Inner projections for two fermions on a ring, with softened dipolar repulsion

Two spin-polarized fermions on a ring have H = ½(p₁² + p₂²) + V, with V = 8/(1 + r³) along the chord r, for unit radius. E is the lowest level with total angular momentum 1.

Bounds are rounded outwards (lower ones down, upper ones up). Gaps come from the printed numbers.

Write the state as f(r) times the free state with momenta 0 and 1. On f, H = 1/2 + K + V, and means ⟨…⟩ have the weight r²/(4 − r²)^(1/2) on [0, 2]. Here Krᵏ = ¼k(k + 2) rᵏ − k(k + 1) rᵏ⁻², so Kr² = −6 + 2r² and Kr³ = −12r + (15/4)r³. Its levels are 0, 2, 6, … ⟨Krᵏ⟩ = 0 and ⟨r⟩ = μ = (16/3)/π ≈ 1.697653 give ⟨r²⟩ = 3, ⟨r³⟩ = (16/5)μ, ⟨r⁴⟩ = 10, ⟨r⁵⟩ = (384/35)μ, ⟨r⁶⟩ = 35, ⟨r⁷⟩ = (4096/105)μ, ⟨r⁸⟩ = 126 and ⟨r⁹⟩ = (32768/231)μ.

Schwarz's inequality gives V ≥ |g⟩⟨g|/⟨g²/V⟩ for any g. Choosing g = (K − ε)f makes this weaker repulsion solvable: it lifts as many of K's levels above ε as the quadratic form G = ⟨fg⟩ + ⟨g²/V⟩ has negative directions. Try f = 1, with Kf = 0 and 1/V = (1 + r³)/8:
⟨(1 + r³)f²⟩ = ⟨1 + r³⟩ = 1 + (16/5)μ.
So G ≈ 0.80406ε² − ε, negative from 0 to 1.244. Hence E − 1/2 ≥ 1.243.

At ε = 1.312, one level must be lifted:
f = 1 + 1.9r² − 0.032r³
g = −12.712 + 0.384r + 1.3072r² − 0.078016r³
⟨fg⟩ ≈ ⟨−12.712 + 0.384r − 22.8456r² + 1.058368r³ + 2.471392r⁴ − 0.1900608r⁵ + 0.002496512r⁶⟩ ≈ −53.5860
⟨g²/V⟩ ≈ ⟨20.19937 − 1.220352r − 4.13585r² + 20.57279r³ − 1.014245r⁴ − 4.161345r⁵ + 0.3741869r⁶ + 0.2061069r⁷ − 0.02549563r⁸ + 0.000760812r⁹⟩ ≈ 53.5479.
G ≈ −0.0381 < 0, so E − 1/2 ≥ 1.312. Bazley's projection on 1, 2, 4, 8 and 16 of K's eigenfunctions gives 1.243, 1.31280, 1.312982, 1.313059679 and 1.313059700.

Building f from the first n of 1, r², r³, …, with Rayleigh–Ritz in the same, encloses E − 1/2. Gaps are relative to V's shift of this level, about 1.31.
n | lower | upper | gap | time
2 | 1.31280 | 1.31313 | 0.025% | 10 ms
3 | 1.31283 | 1.31313 | 0.023% | 10 ms
4 | 1.313043 | 1.313062 | 0.0015% | 70 ms
6 | 1.3130585 | 1.3130598 | 9.9×10⁻⁵% | 30 ms
8 | 1.313059683 | 1.313059701 | 1.4×10⁻⁶% | 40 ms
So, with Bazley's lower bound, 1.813059700 ≤ E ≤ 1.813059701.